Raising a lower bound with batches of operators: the π and unpaired electrons of triplet formic anhydride

Triplet formic anhydride (C₂H₂O₃, SMILES O=COC=O, with its heavy atoms numbered from the left). It lies in the yz plane. Bond lengths in Å: O1–C2, C4–O5 1.25. We keep 8 electrons in 6 localized ROHF/6-31G* orbitals of the triplet, and freeze the other 30. Filled in the mean field: 1 = px(O3), 2 = πx(C4–O5), 3 = πx(O1–C2). Half filled: 4 = p(O5), 5 = πx*(C4–O5). Empty: 6 = πx*(O1–C2).

Let a_p and b_p remove an up and a down electron from orbital p, and E_pq = a_p†a_q + b_p†b_q. Then H = Σ h_pq E_pq + ½ Σ (pq|rs) (E_pq E_rs − δ_qr E_ps) is defined by these rounded integrals, with h_pq = h_qp and (pq|rs) = (qp|rs) = (rs|pq). Any others are set to zero. That can drop small repulsion integrals, apart from their mean field, which we add to h. With that and the rounding, this H is only a model of the active space. Energies are in millihartree.
h11 = −2925, h22 = −3261, h33 = −2577, h44 = −3256, h55 = −2528, h66 = −2230, h12 = −30, h13 = −36, h15 = −40, h16 = −78, h23 = −8, h25 = 135, h26 = −6, h35 = 3, h36 = −37, h56 = 41
(11|11) = 692, (11|22) = 248, (11|33) = 266, (11|44) = 244, (11|55) = 345, (11|66) = 376, (22|22) = 695, (22|33) = 224, (22|44) = 649, (22|55) = 427, (22|66) = 218, (33|33) = 606, (33|44) = 250, (33|55) = 219, (33|66) = 484, (44|44) = 749, (44|55) = 389, (44|66) = 233, (55|55) = 499, (55|66) = 247, (66|66) = 520
(12|12) = 3, (13|13) = 7, (15|15) = 33, (16|16) = 58, (24|24) = 33, (25|25) = 87, (26|26) = 2, (34|34) = 2, (35|35) = 7, (36|36) = 131, (45|45) = 7, (56|56) = 21
(11|12) = −8, (11|13) = −4, (11|15) = −67, (11|16) = 120, (11|23) = −2, (11|25) = 41, (11|26) = −10, (11|35) = −11, (11|36) = −54, (11|56) = −27, (22|12) = −5, (22|13) = −3, (22|15) = 39, (22|16) = 2, (22|25) = −120, (22|26) = 8, (22|35) = −3, (22|36) = 11, (22|56) = −35, (33|12) = −3, (33|13) = −9, (33|15) = −21, (33|16) = −49, (33|23) = 3, (33|25) = −4, (33|26) = 8, (33|35) = 34, (33|36) = 102, (33|56) = 54, (44|12) = −8, (44|13) = −4, (44|15) = 29, (44|25) = −124, (44|26) = 11, (44|36) = 22, (44|56) = −25, (55|12) = 15, (55|13) = −5, (55|15) = 49, (55|16) = 21, (55|23) = −4, (55|25) = 41, (55|26) = −13, (55|35) = −13, (55|36) = −7, (55|56) = −50, (66|12) = −6, (66|13) = 13, (66|15) = −40, (66|16) = −30, (66|25) = 10, (66|26) = 6, (66|35) = 4, (66|36) = −25, (66|56) = 47
(12|15) = 8, (12|16) = −3, (12|25) = 12, (12|26) = −2, (12|36) = 2, (12|56) = −3, (13|15) = −2, (13|16) = −9, (13|35) = −5, (13|36) = −25, (13|56) = 4, (15|16) = −17, (15|25) = 8, (15|26) = −2, (15|36) = 11, (15|56) = −10, (16|25) = 7, (16|26) = −5, (16|56) = −22, (23|25) = −2, (23|36) = 4, (24|45) = −13, (25|26) = −12, (25|35) = −5, (25|36) = −8, (25|56) = −9, (26|56) = 5, (35|36) = 29, (35|56) = 4, (36|56) = 2

E₀ is the lowest energy of this finite-basis H for 8 electrons with total spin 1. ⟨H⟩ is linear in the moments γ_pq = ⟨E_pq⟩ and Γ(pq|rs) = ⟨E_pq E_rs⟩ − δ_qr γ_ps, the spin-free one- and two-electron reduced density matrices (RDMs). As H is real, we can take the state to be real, with γ_pq = γ_qp and Γ(pq|rs) = Γ(rs|pq) = Γ(qp|sr). Minimizing ⟨H⟩ over all values of the moments that meet a chosen set of necessary conditions is a semidefinite program, and gives a lower bound (the variational 2-RDM method, or bootstrap).

Our operators are the excitations E_pq, the triplet excitations M_pq = √6 b_p†a_q, the singlet pairs S_pq = b_q a_p + b_p a_q, the triplet pairs T_pq = √6 a_q a_p, the hole pairs S† and T†, and c_p = √2 a_p and c†. The square roots only clear fractions. Averaging a state over all directions of its spin leaves γ and Γ unchanged, so we always do so, for trial states too. Then γ and Γ determine the averages of our operators' products, through ⟨a_p†a_q⟩ = γ_pq/2, ⟨a_p†b_r†b_s a_q⟩ = [2Γ(pq|rs) + Γ(ps|rq)]/6 and ⟨a_p†a_r†a_s a_q⟩ = [Γ(pq|rs) − Γ(ps|rq)]/6, and the same with a and b exchanged.

The N-representability conditions that we impose are:
- Sum rules, two for the number of electrons and one for the total spin: Σ γ_pp = 8, Σ_r Γ(pq|rr) = 7γ_pq and Σ Γ(pq|qp) = −20.
- The square O†O has ⟨O†O⟩ ≥ 0 for every real combination O of the operators in a chosen basis, so that their moment matrix ⟨A†B⟩ is positive semidefinite. It has a block for each type of operator, and the constant 1 counts as type E. Complete blocks give the P (S, T), Q (S†, T†) and G (E, M) conditions.

For a cubic operator O, the three-body terms cancel in the anticommutator {O†, O} = O†O + OO†, which we take as its square. So ⟨{O†, O}⟩ ≥ 0 is one more condition on the same moments (Erdahl). Cubic operators in the basis get blocks of their own, with entries ⟨{A†, B}⟩. The blocks Ec and Ma hold the products E_pq c_r (spin 1/2) and M_pq a_r (spin 3/2), and if complete they give the T2 condition. Sc and Ta hold S_pq c_r (spin 1/2) and T_pq a_r (spin 3/2), and give T1. Not all are independent, as S_pq c_r + S_qr c_p + S_rp c_q = 0.

This H is small enough to diagonalize, so we do that first. To make a trial state, we take the main kets of the exact lowest state, and optimize and round their amplitudes. This trial state, which we don't normalize, gives an upper bound. In its kets, pq creates the singlet pair a_p†b_q† + a_q†b_p†, pp creates a_p†b_p†, and a lone p creates a_p†.
ψ = 200|11 22 33 4 5⟩ − 30|11 22 66 4 5⟩ + 8|11 22 55 4 6⟩ − 8|22 33 66 4 5⟩ − 6|11 22 36 4 5⟩ + 4|22 33 66 1 4⟩ − 3|11 22 55 3 4⟩ − 3|11 22 56 3 4⟩ + 3|15 22 33 4 6⟩ − 3|22 33 55 4 6⟩ − 2|11 33 55 4 6⟩ + 2|11 33 56 2 4⟩ + 2|11 36 55 2 4⟩ − 2|13 22 66 4 5⟩ − 2|16 33 55 2 4⟩ − 2|22 36 55 1 4⟩ − |11 33 66 2 4⟩ − |12 33 66 4 5⟩ − |22 55 66 1 4⟩
Its energy is U ≈ −13922.138, and its correlation energy, counted from its first ket, is 25. The orbitals hold 1.99, 2.00, 1.95, 1.00, 1.00 and 0.05 electrons, each rounded separately. By the gap we mean U minus the lower bound, and by a gain or loss a rise or fall of the lower bound. We also use E₀ to judge our progress and decide when to stop.

We start with every linear and quadratic operator in the basis. The bound is then −13933.02.

For a large molecule, one solve for each operator is too slow, so here we add batches of up to 5. A candidate is an operator or small group that would give its block a negative eigenvalue at the minimizer, and its square is that of the lowest eigenvector. In each round we shortlist up to 80 candidates, by cheap estimates that use ψ. Choices are made before rounding, and ties or very near ties are broken arbitrarily. Gains, losses and computed bounds follow from the rounded gaps, so a very small gain or loss shows as zero. Moments, matrix entries, weights and other diagnostics are each rounded from unrounded values, so they can disagree in the last digits, or show as zero when small. Numbers are computed in floating point unless they are called proved. Proved bounds are rounded outwards, and the windows between them come from the printed numbers, as do percentages. By the minimizer we mean the optimal moments, taken near their analytic centre if they aren't unique.

If a square averages to −v at the minimizer, forcing it up to zero should raise the bound by about kv²/2, where k is its stiffness. A new operator often gains more than that, since it allows other squares too. One extra solve gives the stiffness of every square: 1/k = gᵀ(∇²Φ)⁻¹g, where g is the gradient of that average with respect to the independent moments, and Φ = −μ Σ log det is the interior-point solver's barrier, summed over the blocks and scalar inequalities, at the central path's point with μ = gap/200.

Candidates can overlap, if they push the minimizer the same way. With C_ij = g_iᵀ(∇²Φ)⁻¹g_j, the overlap of two is C_ij/√(C_ii C_jj), and a batch's joint estimate is the maximum of w·v − wᵀCw/2 over weights w ≥ 0. We fill batches in several ways: by violation per operator, by estimate per operator, by whatever adds most to the joint estimate per operator, and by estimate within each of the two most promising blocks, if that gives a full batch that is new. To offset the factors √6, we divide the violations in blocks Ma and Ta by 1.5 before comparing them. We then solve again for each batch and keep the best. The gains of single candidates and pairs are shown only for comparison, and the pairs are mostly those with the lowest and highest overlaps.

The dual solution is a certificate: it writes ⟨H⟩ as the bound plus nonnegative terms, such as weighted squares. A term's slack is its value in ψ, so the slacks add up to the gap and show where the bound, or ψ, falls short. In a tight certificate, an operator's square can therefore have a large weight only if the operator nearly annihilates ψ. A certificate's split into squares isn't unique, so squares that we quote in different places can come from different splits.

Round 1. The gap is 10.88.
The candidates in any of the batches:
add | lowest eigenvector of the enlarged matrix | eigenvalue −v | eigenvector's square in ψ | k | kv²/2 | gain
E43c6 | E43c6 | −0.062 | 0.0090 | 290 | 0.56 | 0.63
E43c6, E46c3 | 0.7 E46c3 − 0.7 E43c6 | −0.18 | 0.008 | 88 | 1.4 | 1.41
E46c3 | E46c3 | −0.087 | 0.0091 | 350 | 1.3 | 1.28
E53c6, E56c3 | 0.7 E56c3 − 0.7 E53c6 | −0.14 | 0.017 | 200 | 2.0 | 1.51
E56c3 | E56c3 | −0.062 | 0.017 | 410 | 0.79 | 0.68
E65c5 | E65c5 | −0.0082 | 0.0037 | 1100 | 0.04 | 0.04
S34c6 | S34c6 | −0.059 | 0.0090 | 350 | 0.61 | 0.62
S34c6, S46c3 | 0.7 S46c3 − 0.7 S34c6 | −0.17 | 0.008 | 96 | 1.4 | 1.29
S35c6, S56c3 | 0.7 S56c3 − 0.7 S35c6 | −0.12 | 0.010 | 140 | 1.0 | 0.98
S46c3 | S46c3 | −0.085 | 0.0091 | 300 | 1.1 | 1.02
S55c2 | S55c2 | −0.037 | 0.019 | 270 | 0.18 | 0.27
Some pairs of them:
one | other | overlap | gain from both
E43c6 | E46c3 | 0.82 | 1.41
E53c6, E56c3 | S34c6, S46c3 | 0.29 | 2.52
E65c5 | S35c6, S56c3 | −0.60 | 1.67
S34c6 | S46c3 | 0.82 | 1.29
The batches:
filled by | candidates | sum of estimates | joint estimate | gain
most violated | E43c6, E46c3; S34c6, S46c3; E56c3 | 3.59 | 2.1 | 1.98
highest estimates | E46c3; S46c3; E53c6, E56c3; S34c6 | 5.01 | 2.7 | 2.58
best joint estimate | E46c3; E53c6, E56c3; S55c2; E65c5 | 3.52 | 2.9 | 2.75
block Ec only | E46c3; E53c6, E56c3; E43c6; E65c5 | 3.90 | 2.8 | 2.57
block Sc only | S46c3; S34c6; S35c6, S56c3; S55c2 | 2.89 | 2.0 | 2.42
We keep E46c3, E53c6, E56c3, E65c5 and S55c2. Since E56c3 takes an electron from the nearly empty πx*(O1–C2), and its adjoint puts an electron into the nearly full πx(O1–C2), both nearly annihilate ψ, and its square averages to only 0.017 there. The new certificate has E56c3 in the square of E53c6 − 0.76 E56c3, with weight 11, and its cross terms with E56c3 supply 17 of the coefficient 21 of Γ(56|65) in ⟨H⟩.

Round 2. The gap is 8.13.
Terms with most slack, taking at most one from each block: the square of S34† − 0.1 S14† − 0.03 S45† + … with weight 64 has 1.6; the square of E25 + 0.98 E55 + 0.91 E11 − 3.79 + … with weight 91 has 0.9.
The candidates in any of the batches:
add | eigenvector | −v | in ψ | k | kv²/2 | gain
E23c2, E36c6, E56c6 | 0.8 E56c3 − 0.6 E53c6 − 0.1 E56c6 − 0.07 E36c6 + … | −0.028 | 0.027 | 1000 | 0.39 | 0.41
E44c6 | 0.8 E53c6 − 0.6 E56c3 + 0.05 E44c6 | −0.0089 | 0.017 | 2500 | 0.10 | 0.14
E45c3 | E46c3 + 0.3 E45c3 | −0.0055 | 0.0084 | 4800 | 0.07 | 0.11
E56c2 | 0.8 E53c6 − 0.5 E56c3 − 0.3 E56c2 | −0.010 | 0.018 | 1900 | 0.10 | 0.15
E56c6 | 0.8 E56c3 − 0.6 E53c6 − 0.1 E56c6 | −0.012 | 0.023 | 1300 | 0.09 | 0.13
E63c6 | 0.8 E53c6 − 0.6 E56c3 − 0.2 E63c6 + 0.04 E65c5 | −0.0083 | 0.012 | 3600 | 0.12 | 0.14
S25c6 | S55c2 + 0.2 S25c6 | −0.014 | 0.016 | 950 | 0.09 | 0.13
S33c1, S66c1 | S66c1 + 0.2 S33c1 | −0.0087 | 0.0083 | 950 | 0.04 | 0.06
S55c6 | S55c2 − 0.09 S55c6 | −0.011 | 0.019 | 820 | 0.05 | 0.09
S56c2 | 0.9 S55c2 − 0.5 S56c2 | −0.034 | 0.0081 | 220 | 0.13 | 0.17
Some pairs of them:
one | other | overlap | gain from both
E44c6 | E63c6 | 0.73 | 0.23
E56c6 | S25c6 | −0.11 | 0.27
E56c6 | S56c2 | −0.17 | 0.34
S25c6 | S55c6 | 0.89 | 0.13
The batches:
filled by | candidates | sum of estimates | joint estimate | gain
most violated | S56c2; S25c6; E56c6; S55c6; E56c2 | 0.46 | 0.35 | 0.48
highest estimates | E23c2, E36c6, E56c6; S56c2; E63c6 | 0.64 | 0.65 | 0.66
best joint estimate | E23c2, E36c6, E56c6; S56c2; E45c3 | 0.59 | 0.69 | 0.78
block Ec only | E23c2, E36c6, E56c6; E63c6; E44c6 | 0.61 | 0.46 | 0.54
block Sc only | S56c2; S25c6; S55c6; S33c1, S66c1 | 0.31 | 0.19 | 0.27
We keep E23c2, E36c6, E45c3, E56c6 and S56c2. The new certificate has E23c2 in the square of E56c3 − 0.98 E53c6 − 0.13 E56c6 + 0.08 E23c2 + …, with weight 12.

Round 3. The gap is 7.35.
Slack in each block or other part of the certificate, leaving out any that rounds to zero: E 2.8, M 0.2, S 0.4, S† 3.0, T† 0.2, Ec 0.7, Sc 0.1.
The candidates in any of the batches:
add | eigenvector | −v | in ψ | k | kv²/2 | gain
E13c6 | 0.7 E53c6 − 0.7 E56c3 − 0.3 E13c6 + 0.08 E56c6 + … | −0.0079 | 0.019 | 2200 | 0.07 | 0.12
E13c6, E26c2, E55c6 | 0.8 E53c6 − 0.6 E56c3 − 0.2 E13c6 − 0.2 E26c2 + … | −0.021 | 0.018 | 1200 | 0.26 | 0.35
E43c6 | 0.8 E46c3 − 0.5 E43c6 + 0.4 E45c3 | −0.0081 | 0.0071 | 1700 | 0.06 | 0.10
E44c6 | 0.8 E53c6 − 0.6 E56c3 + 0.08 E56c6 + 0.04 E44c6 + … | −0.0068 | 0.020 | 3500 | 0.08 | 0.12
E46c1 | 0.8 E46c1 + 0.6 E46c3 + 0.2 E45c3 | −0.0051 | 0.037 | 1500 | 0.02 | 0.02
E46c6 | E46c3 + 0.3 E45c3 − 0.08 E46c6 | −0.0063 | 0.0067 | 5400 | 0.11 | 0.13
E52c6 | 0.8 E53c6 − 0.6 E56c3 + 0.2 E52c6 + 0.07 E56c6 + … | −0.0083 | 0.019 | 2100 | 0.07 | 0.13
S15c3, S35c6, S55c3, S56c3 | 0.7 S55c3 − 0.4 S35c6 + 0.4 S56c3 + 0.2 S55c2 + … | −0.043 | 0.011 | 110 | 0.10 | 0.13
S55c3, S56c3 | 0.8 S55c3 + 0.5 S56c3 − 0.3 S56c2 + 0.2 S55c2 | −0.026 | 0.0084 | 140 | 0.05 | 0.05
S55c6 | S55c2 − 0.1 S55c6 + 0.03 S56c2 | −0.0064 | 0.020 | 470 | 0.01 | 0.03
Some pairs of them:
one | other | overlap | gain from both
E13c6 | S55c3, S56c3 | 0.07 | 0.16
E43c6 | E46c1 | −0.21 | 0.15
E43c6 | E46c6 | 0.78 | 0.14
E44c6 | E52c6 | 0.73 | 0.17
The batches:
filled by | candidates | sum of estimates | joint estimate | gain
most violated | S55c3, S56c3; E52c6; E43c6; E13c6 | 0.25 | 0.20 | 0.37
highest estimates | E46c6; E13c6, E26c2, E55c6; E44c6 | 0.45 | 0.36 | 0.49
best joint estimate | E46c6; E13c6, E26c2, E55c6; E46c1 | 0.39 | 0.38 | 0.51
block Sc only | S15c3, S35c6, S55c3, S56c3; S55c6 | 0.11 | 0.10 | 0.17
We keep E13c6, E26c2, E46c1, E46c6 and E55c6. The new certificate has E55c6 in the square of E53c6 − 0.89 E56c3 − 0.22 E13c6 − 0.12 E55c6 + …, with weight 14, and its cross terms with E55c6 supply −10 of the coefficient −26 of Γ(35|55) in ⟨H⟩.

With 15 operators added, the bound is −13928.98 and the gap is 6.84. We stop here, because none of the batches that we try next would close even a twentieth of the gap.

To judge what completing one block would gain, we can add up kv²/2 over the negative eigenvectors that it would have at the last minimizer:
block | lowest eigenvalue | Σ kv²/2 | gain
Ec | −0.043 | 5.5 | 4.21
Ma | −0.0080 | 0.10 | 0.15
Sc | −0.055 | 0.64 | 1.91
Ta | 0.19 | 0 | 0.00
Completing every cubic block would leave a gap of 2.072.

Call an orbital full if it holds over 1.5 electrons in ψ, empty if under 0.5, and otherwise half-full. This is what the bound loses when a whole class of operators is taken out of the basis, leaving aside the constant and any linear operators:
block | takes electrons from | puts them into | operators | loss
Ec | empty, full | full | 2 | 0.34
Ec | full, full | full | 1 | 0.19
Ec | empty, empty | full | 1 | 0.16
Ec | full, half-full | half-full | 1 | 0.14
Ec | empty, full | half-full | 4 | 3.67
Ec | empty, empty | half-full | 2 | 0.34
Ec | empty, half-full | half-full | 1 | 0.14
Ec | half-full, half-full | empty | 1 | 0.00
Sc | full, half-full, half-full | – | 1 | 0.48
Sc | empty, full, half-full | – | 1 | 0.26

The sum-of-squares certificate for the conditions that we chose, rounded to rational numbers and verified in exact arithmetic, proves E₀ ≥ −13928.98. These are some of its main squares:
weight | operator | slack
215 | E66 + 0.95 E33 + 0.89 E11 − 4.01 + … | 0.6
70 | E36 + 0.38 E13 + 0.21 E15 − 0.18 E26 + … | 0.2
57 | S66 + 0.21 S56 + 0.18 S33 + 0.09 S55 + … | 0.4
22 | E46c3 + 0.3 E45c3 − 0.07 E46c6 + 0.06 E46c1 | 0.2
14 | E53c6 − 0.89 E56c3 − 0.22 E13c6 − 0.15 E26c2 + … | 0.5
11 | S55c2 − 0.25 S56c2 | 0.1
The sum E33 + E66 counts the electrons in πx(O1–C2) and πx*(O1–C2) together, and that number fluctuates much less than its parts: its variance is 0.011 in ψ, against 0.10 for E66 alone.
To see why S66 and S33 go together, note that S66|11 22 66 4 5⟩ = S33|11 22 33 4 5⟩. These kets have amplitudes −30 and 200 in ψ, so they cancel in S66 + 0.15 S33. Its square averages to 0.0092 in ψ, against 0.10 for S66 alone.
Since S56c2 takes an electron from the nearly empty πx*(O1–C2), and its adjoint puts an electron into the nearly full πx(C4–O5), both nearly annihilate ψ, and its square averages to only 0.060 there.

With the trial state, we have proved −13928.98 ≤ E₀ ≤ −13922.13, a window of 6.85, or 27% of ψ's correlation energy. Our earlier diagonalization gave E₀ ≈ −13922.36, so the lower bound is off by 6.62 and the upper by 0.23.